Stretching zero-point energy of 2-fluoropropane

Consider the 7 bonds to hydrogen of 2-fluoropropane (SMILES CC(C)F), leaving out all other motion: 1 is C–H (1.106 Å, a = 1.98 Å⁻¹); 2 and 3 are C–H (1.101 Å, a = 1.93 Å⁻¹); 4 and 5 are C–H (1.102 Å, a = 1.93 Å⁻¹); 6 and 7 are C–H (1.101 Å, a = 1.93 Å⁻¹). With Δrᵢ a bond's extension and aᵢ its Morse parameter, let xᵢ = aᵢΔrᵢ ∈ ℝ, pᵢ = −i∂/∂xᵢ and yᵢ = 1 − exp(−xᵢ). Wilson's kinetic matrix and B3LYP/def2-SVP force constants, rounded and without couplings under 0.4%, give symmetric matrices g and f. In cm⁻¹, H = p·gp + y·fy, with

p·gp = 71.1p₁² + 67.5(p₂² + p₃² + p₄² + p₅² + p₆² + p₇²) − 3.3(p₂p₄ + p₂p₆ + p₃p₅ + p₃p₇ + p₄p₆ + p₅p₇),
y·fy = 32400y₁² + 36000(y₂² + y₃²) + 35700(y₄² + y₅²) + 35800(y₆² + y₇²) + 290(y₂y₄ + y₃y₅).

Bound its lowest eigenvalue E. All claims are about this model, not about experiment.

Bounds, including any figure marked "at least", are rounded outwards (lower ones down, upper ones up); within lower bounds, ε and d·η/2 are rounded up, and the bonds' energies down. The percentages below come from the printed numbers.

Uncoupled, each bond would be a Morse oscillator with energy √(gᵢᵢfᵢᵢ) − gᵢᵢ/4, in all 1500.000 + 2·1541.971 + 2·1535.462 + 2·1537.635 = 10730.136. Since |2gᵢⱼpᵢpⱼ| ≤ ε(gᵢᵢpᵢ² + gⱼⱼpⱼ²) for ε = |gᵢⱼ|/√(gᵢᵢgⱼⱼ), and likewise for f, paying for the cross terms leaves the shares (1, 0.95, 0.95, 0.95, 0.95, 0.95, 0.95) of the gᵢᵢ and (1, 0.995, 0.995, 0.995, 0.995, 1, 1) of the fᵢᵢ. So E ≥ 1499.99 + 2·1499.54 + 2·1493.21 + 2·1499.11 = 10483.71, and with one quantum in bond 4 the next level is at least 13373.94.

Completing a square with any vector field F(x) gives p·gp ≥ div F − F·g⁻¹F. Take F = N(y − η) for a matrix N with diagonal d, so that div F = Σdᵢ(1 − yᵢ), and put η = f⁻¹d/2. What remains is a quadratic form, and

E ≥ tr N − d·η/2 whenever f − Nᵀg⁻¹N ⪰ 0.

For N = diag(1517.7, 1523.4, 1523.4, 1516.9, 1516.9, 1516, 1516) that matrix has the pivots 3.19, 1580, 1580, 1250, 1250, 2.03, 2.03, and E ≥ 10630.3 − 114.08. The choice N = √(gf) makes the matrix vanish. Its trace is half the sum of the harmonic frequencies 3035.5, 3037.2, 3037.2, 3141.0, 3141.0, 3151.6, 3151.6, which before their rounding is at least 10847.579. It has d = (1517.77, 1558.57, 1558.57, 1552.06, 1552.06, 1554.27, 1554.27) and η = (0.0234, 0.0216, 0.0216, 0.0216, 0.0216, 0.0217, 0.0217), whose unrounded values give d·η/2 ≤ 118.719.

From above, take the product of exp(−bᵢ(1 − mᵢ)xᵢ + bᵢyᵢ), with b = (21.35, 23.09, 23.09, 23, 23, 23.03, 23.03) and means ⟨y⟩ = m = (0.0234, 0.0216, 0.0216, 0.0217, 0.0217, 0.0217, 0.0217). Its energy is 5305.74 (kinetic) + 5305.72 (variances) + 118.94 (m·fm). Ritz's method multiplies it by polynomials in y. Each distance below is to the best opposite bound, 10728.872465 or 10728.872467, relative to the anharmonic correction 118.719.

method | bound | distance | time
N diagonal | ≥ 10516.22 | 179% | 30 ms
N on bonds that meet (19 entries) | ≥ 10728.860 | 0.011% | 20 ms
N full (49 entries) | ≥ 10728.860 | 0.011% | 10 ms
degree 0 (1 function) | ≤ 10730.5 | 1.4% | 40 ms
degree 2 (36 functions) | ≤ 10728.896 | 0.020% | 60 ms
degree 4 (330 functions) | ≤ 10728.872505 | 3.4×10⁻⁵% | 50 ms
degree 6 (1716 functions) | ≤ 10728.872467 | 1.7×10⁻⁶% | 90 ms

Temple's inequality, with the variance 0.002312 at degree 6 and the next level's bound 13373.94, gives E ≥ 10728.872465. That beats the full N. So 10728.872465 ≤ E ≤ 10728.872467 for 2-fluoropropane, and the uncoupled value is too high by at least 1.2.

Forcing some entries of N to zero, and maximizing its trace again, shows what the 5 kinds of pair with the largest |NᵢⱼNⱼᵢ| are worth; the loss is the fall in the lower bound. Couplings are relative to the geometric mean of the diagonal, and the correlation of the y's is the Ritz state's.

pairs | bonds | in g | in f | correlation | loss
(2,6) (3,7) | C–H, C–H | −0.024 | 0 | −0.012 | 75
(4,6) (5,7) | C–H, C–H | −0.024 | 0 | −0.012 | 75
(2,4) (3,5) | C–H, C–H | −0.024 | 0.004 | −0.014 | 62
(2,3) | C–H, C–H | 0 | 0 | 0.000 | <0.3
(2,7) (3,6) | C–H, C–H | 0 | 0 | 0.000 | <0.3

For other masses, recalculate the full N, and the Ritz value at degree 6 with b and m adapted to the new g. A deuteron on bond 1 makes g₁₁ = 38.34 and 10333.823 ≤ E ≤ 10333.836. A deuteron on bond 2 makes g₂₂ = 36.37 and 10321.737 ≤ E ≤ 10321.750. A deuteron on bond 4 makes g₄₄ = 36.37 and 10323.469 ≤ E ≤ 10323.482. A deuteron on bond 6 makes g₆₆ = 36.37 and 10322.938 ≤ E ≤ 10322.951. In this model deuterium therefore prefers bond 2 (C–H), by at least 1.1 cm⁻¹.

Gaps and ratios use the printed bounds unless stated. Intermediate decimals and uncertified values are each rounded from full precision. The final lower bound is from Temple's inequality.